Three-index conditions on a few orbitals: triplet diaminocarbene (H₂NCNH₂) with its H1–N1–C–N2 dihedral at 0°, (6e, 6o)

The model geometry, chosen for the triplet, is C2, with these bond lengths in Å: each C–N 1.38; N1–H1, N2–H4 1.02; N1–H2, N2–H3 1.01. Angles: N2–C–N1 124°, H1–N1–C 117°, H2–N1–C 115°. Dihedrals: N2–C–N1–H1 −80°, H2–N1–C–N2 147°. From there the two halves turn rigidly about C–N1, until the dihedral H1–N1–C–N2 is 0°. H is the Coulomb Hamiltonian of 6 electrons in the 6 natural orbitals of a triplet CASSCF/cc-pVDZ solution, with 9 inner orbitals kept full. This finite model is defined by its integrals in double precision, and its lower bounds say nothing about the continuum.

Orbitals (main atomic weights):
1: σ(C–N1); N1 2p 48%, C 2p 24%
2: σ(N2–H4); N2 2p 51%, H4 1s 36%
3: on C; C 2p 68%, C 2s 21%
4: on C; C 2p 75%
5: σ*(N2–H4); H4 1s 56%, N2 2p 26%
6: σ*(C–N1); C 2p 35%, N1 2p 26%, C 2s 18%

The determinant Φ with occupations |221100⟩ and unpaired spins up lies at −148.9877 hartree. E is H's lowest triplet eigenvalue, in millihartree (mEh) from there, and −E will be called the correlation energy. On which orbitals must T1 and T2′ be imposed to mend the DQG lower bound?

Energy bounds are rounded outwards (lower ones down, upper ones up). The gaps and percentages that follow come from the printed numbers.

⟨H⟩ is linear in the one- and two-electron density matrices (the moments), so its minimum under conditions that every state obeys is a lower bound, here certified in interval arithmetic. The minimizing moments are called the optimum. With annihilators a, occupations n = a†a and their total N, ⟨B†B⟩ ≥ 0 for any linear combination B of monomials aa (D), a†a† (Q) or a†a (G). For aaa (T1) or a†aa (T2), the three-electron terms cancel in ⟨B†B + BB†⟩ ≥ 0. T2′ is ⟨B†B + CC†⟩ ≥ 0, where C is of type a†aa and B adds single annihilators to it. With S_z = S = 1, the sum rules are ⟨X(N↑ − 4)⟩ = ⟨X(N↓ − 2)⟩ = ⟨XS₊⟩ = 0 for X = 1 or a†a.

Full CI (189 triplet functions) gives a state Ψ with the leading weights |221100⟩ 0.983, |201120⟩ 0.0084, |021102⟩ 0.0057, |121101⟩ 0.00071, |022101⟩ 0.00054, |120102⟩ 0.00039 and occupations 1.986, 1.982, 1.000, 1.000, 0.018, 0.014. Ψ proves E ≤ −34.4971 and is numerically exact, so a lower bound's gap to that is its own slack. DQG gives E ≥ −34.6509 in 1.5 s, a gap of 0.1538 mEh, or 0.45% of the correlation energy.

Restricted to k orbitals, T1 and T2′ are matrices with one row for each operator, or C(2k,3) + 2k C(2k,2) + 2k rows. The DQG optimum, with (uncertified) occupations 1.986, 1.982, 1.000, 1.000, 0.019, 0.014, violates them by over 10⁻⁵ on 0 of the 15 pairs, 9 of the 20 triples and 15 of the 15 quadruples of orbitals. An eigenvalue is the least value of a condition's mean square over B with coefficients of norm 1. Each line below adds the conditions on one of the most violated sets to DQG, or on all sets of a size at once, as separate matrices.
orbitals | rows | lowest eigenvalue | E ≥ | DQG gap closed
{1,2,5} | 116 | −0.00013 | −34.6503 | 0.4%
{2,3,4} | 116 | −0.00008 | −34.6502 | 0.5%
{2,5,6} | 116 | −0.00007 | −34.6507 | 0.1%
{1,2,4,5} | 288 | −0.00050 | −34.6421 | 5.7%
{1,2,3,5} | 288 | −0.00038 | −34.6444 | 4.2%
{2,3,4,5} | 288 | −0.00028 | −34.6417 | 6.0%
{2,4,5,6} | 288 | −0.00026 | −34.6467 | 2.7%
all pairs | 480 | – | −34.6509 | 0%
all triples | 2320 | – | −34.6472 | 2.4%
all quadruples | 4320 | – | −34.6074 | 28%

Now grow the best of those quadruples, 2 [σ(N2–H4)], 3, 4 [on C] and 5 [σ*(N2–H4)], by adding each time the orbital that exposes the lowest eigenvalue. The DQG optimum violates T1 on the set. Take B₁ = a₄↓a₄↑a₂↑ and B₂ = a₅↓a₄↑a₂↑ (braces are anticommutators).
rounded mean of | Ψ | DQG
{B₁†, B₁} = n₂↑n₄↑n₄↓ + (1−n₂↑)(1−n₄↑)(1−n₄↓) = 1 − n₂↑ − n₄↑ − n₄↓ + n₂↑n₄↑ + n₂↑n₄↓ + n₄↑n₄↓ | 0.00018 | 0.00010
{B₂†, B₂} = n₂↑n₄↑n₅↓ + (1−n₂↑)(1−n₄↑)(1−n₅↓) | 0.00022 | 0.00009
{B₁†, B₂} = [n₂↑n₄↑ − (1−n₂↑)(1−n₄↑)]a†₄↓a₅↓ = −(1 − n₂↑ − n₄↑)a†₄↓a₅↓ | 0.00009 | 0.00015
In the last column the cross term's size exceeds the Cauchy–Schwarz limit √(0.00010×0.00009) = 0.00009. For B = B₁ − B₂, ⟨B†B + BB†⟩ = 0.00010 + 0.00009 − 2×0.00015 = −0.00011, against 0.00022 in Ψ. With 288 rows on {2,3,4,5} (2.4 s), E ≥ −34.6417: 6.0% of the DQG gap is closed.

Adding orbital 1 or 6 would expose an eigenvalue of −0.00072 or −0.00054, so 1 [σ(C–N1)] is next. The previous optimum violates T1 on the enlarged set. Take B₁ = a₅↓a₃↑a₁↑, B₂ = a₅↓a₄↑a₁↑ and B₃ = a₅↓a₂↑a₁↑.
rounded mean of | Ψ | optimum
{B₁†, B₁} = n₁↑n₃↑n₅↓ + (1−n₁↑)(1−n₃↑)(1−n₅↓) = 1 − n₁↑ − n₃↑ − n₅↓ + n₁↑n₃↑ + n₁↑n₅↓ + n₃↑n₅↓ | 0.00881 | 0.00814
{B₂†, B₂} = n₁↑n₄↑n₅↓ + (1−n₁↑)(1−n₄↑)(1−n₅↓) | 0.00863 | 0.00798
{B₃†, B₃} = n₁↑n₂↑n₅↓ + (1−n₁↑)(1−n₂↑)(1−n₅↓) | 0.00046 | 0.00032
{B₁†, B₂} = [n₁↑n₅↓ − (1−n₁↑)(1−n₅↓)]a†₃↑a₄↑ = −(1 − n₁↑ − n₅↓)a†₃↑a₄↑ | 0.00018 | 0.00018
{B₁†, B₃} = [n₁↑n₅↓ − (1−n₁↑)(1−n₅↓)]a†₃↑a₂↑ = −(1 − n₁↑ − n₅↓)a†₃↑a₂↑ | −0.00099 | −0.00090
{B₂†, B₃} = [n₁↑n₅↓ − (1−n₁↑)(1−n₅↓)]a†₄↑a₂↑ = −(1 − n₁↑ − n₅↓)a†₄↑a₂↑ | 0.00157 | 0.00145
For B = B₁ − B₂ + 7B₃, the last column gives ⟨B†B + BB†⟩ = 0.00814 + 0.00798 + 49×0.00032 − 2×0.00018 − 14×0.00090 − 14×0.00145 = −0.00146, against 0.00378 in Ψ.
The previous optimum violates T2′ on the enlarged set. Take B₁ = a†₃↑a₅↑a₂↓ and B₂ = a†₁↑a₅↑a₂↓.
rounded mean of | Ψ | optimum
{B₁†, B₁} = n₂↓(1−n₃↑)n₅↑ + (1−n₂↓)n₃↑(1−n₅↑) = n₃↑ − n₂↓n₃↑ + n₂↓n₅↑ − n₃↑n₅↑ | 0.000143 | 0.000110
{B₂†, B₂} = (1−n₁↑)n₂↓n₅↑ + n₁↑(1−n₂↓)(1−n₅↑) | 0.000102 | −0.000010
{B₁†, B₂} = −[n₂↓n₅↑ − (1−n₂↓)(1−n₅↑)]a†₁↑a₃↑ = (1 − n₂↓ − n₅↑)a†₁↑a₃↑ | 0.000036 | 0.000087
The last column's −0.000010 for B₂ is already impossible, and the cross term makes it worse. For B = B₁ − B₂, ⟨B†B + BB†⟩ = 0.000110 − 0.000010 − 2×0.000087 = −0.000074, against 0.000173 in Ψ. With 580 rows on {1,2,3,4,5} (4.3 s), E ≥ −34.5837: 44% of the DQG gap is closed.

Orbital 6 [σ*(C–N1)] comes last. With 1,024 rows on {1,2,3,4,5,6} (14 s), E ≥ −34.4974: 99.8% of the DQG gap is closed, and 0.0003 mEh (0.00087% of the correlation energy) is left.